Is there a bond in the 2pπ state of CH⁶⁺?

An electron in ℝ³ has H = −½Δ − 6/r_A − 1/r_B in atomic units, with A and B fixed R apart. In ξ = (r_A+r_B)/R and η = (r_B−r_A)/R, the level that becomes 2p in the united atom, 2pπ, has axial angular momentum m = 1, no node in ξ and no node in η. With its energy E(R), does W = E + 6/R have a well, or dip under its limit at infinite R?

Bounds are rounded outwards (lower ones down, upper ones up), with R²E rounded down, distances after "good to" up and chords' coefficients to the nearest. The percentage and the limit on t come from the printed numbers, and are rounded down.

At large R, 2pπ becomes A's n = 2 parabolic state with n₁ = 0, n₂ = 0, at −9/2. There W ≈ −9/2 + 5/R + 1/(6R³) (uncertified), which repels at long range through the charges 1 and 5 of the fragments.

With E = −2p²/R², 2r_Ar_B(H−E) is the sum of X = −∂(ξ²−1)∂ + 1/(ξ²−1) + p²(ξ²−1) − 7Rξ on ξ > 1 and Y = −∂(1−η²)∂ + 1/(1−η²) + p²(1−η²) − 5Rη on |η| < 1. X's lowest eigenvalue α and Y's lowest β grow with p and cancel at the level, so 2pπ lies above a trial energy exactly when α + β > 0 there. On Laguerre and Legendre series, X and Y are diagonal plus a sum of squares. Dropping the squares beyond a cut gives exact floors under α and β, and zeroing the coefficients beyond it gives ceilings. At R = 11, cuts at N Laguerre and L Legendre terms give:
N | L | W ≥ | W ≤ | above −9/2?
2 | 4 | −13.548 | −2.204 | undecided
2 | 6 | −10.134 | −3.164 | undecided
2 | 8 | −6.655 | −3.747 | undecided
2 | 10 | −4.527 | −3.982 | undecided
2 | 12 | −4.093 | −4.037 | yes
2 | 14 | −4.049 | −4.044 | yes

By the virial theorem the product RE falls as R grows, with slope −⟨−½Δ⟩. So a floor under E at R keeps W ≥ −9/2 inwards as far as (RE + 6)/(−9/2). From R = 12:
E(12) ≥ −4.59, so RW ≥ 12×(−4.59) + 6 = −49.08, good to 11.
E(11) ≥ −4.6, so RW ≥ 11×(−4.6) + 6 = −44.6, good to 10.
E(10) ≥ −4.6, so RW ≥ 10×(−4.6) + 6 = −40, good to 8.9.
E(8.9) ≥ −4.62, so RW ≥ 8.9×(−4.62) + 6 = −35.118, good to 7.9.
E(7.9) ≥ −4.63, so RW ≥ 7.9×(−4.63) + 6 = −30.577, good to 6.8.
E(6.8) ≥ −4.65, so RW ≥ 6.8×(−4.65) + 6 = −25.62, good to 5.7.
E(5.7) ≥ −4.68, so RW ≥ 5.7×(−4.68) + 6 = −20.676, good to 4.6.
E(4.6) ≥ −4.72, so RW ≥ 4.6×(−4.72) + 6 = −15.712, good to 3.5.
E(3.5) ≥ −4.79, so RW ≥ 3.5×(−4.79) + 6 = −10.765, good to 2.4.
E(2.4) ≥ −4.91, so RW ≥ 2.4×(−4.91) + 6 = −5.784, good to 1.3.
E(1.3) ≥ −5.21, so RW ≥ 1.3×(−5.21) + 6 = −0.773, good to 0.2.
E(0.2) ≥ −6.04, so RW ≥ 0.2×(−6.04) + 6 = 4.792, which isn't negative.
These 12 steps (0.1 s) prove W ≥ −9/2 for all R ≤ 12. They exclude neither a well above −9/2 nor one beyond 12. The 5/R alone would allow steps of 5/(9/2) ≈ 1.11; the first is 1, and the shortest but the last 1.

As the lowest level of its symmetry, 2pπ also has a concave R²E, since in lengths scaled by R it is the minimum of expectation values that are linear in R. So its chords are floors, and 5 of them (with coefficients shown rounded) do the same work:
0 to 1: R²E from 0 to −5.37, so W ≥ 0.63/R ≥ 0.6300
1 to 2: R²E from −5.37 to −19.93, so W ≥ 9.19/R² − 8.56/R ≥ −1.9825
2 to 5: R²E from −19.93 to −117.47, so W ≥ 45.0967/R² − 26.5133/R ≥ −3.8970
5 to 8: R²E from −117.47 to −295.99, so W ≥ 180.063/R² − 53.5067/R ≥ −3.9750
8 to 12: R²E from −295.99 to −659.99, so W ≥ 432.01/R² − 85/R ≥ −4.1811

At R = 11, E ≤ −4.5907 lies at least 0.0907 under −9/2, which is at least 16.6% of the repulsion 6/11. Multiplying both charges by t and dividing R by t multiplies E by t² and the repulsion by t³, so 2pπ would dip under its limit for t < 0.166.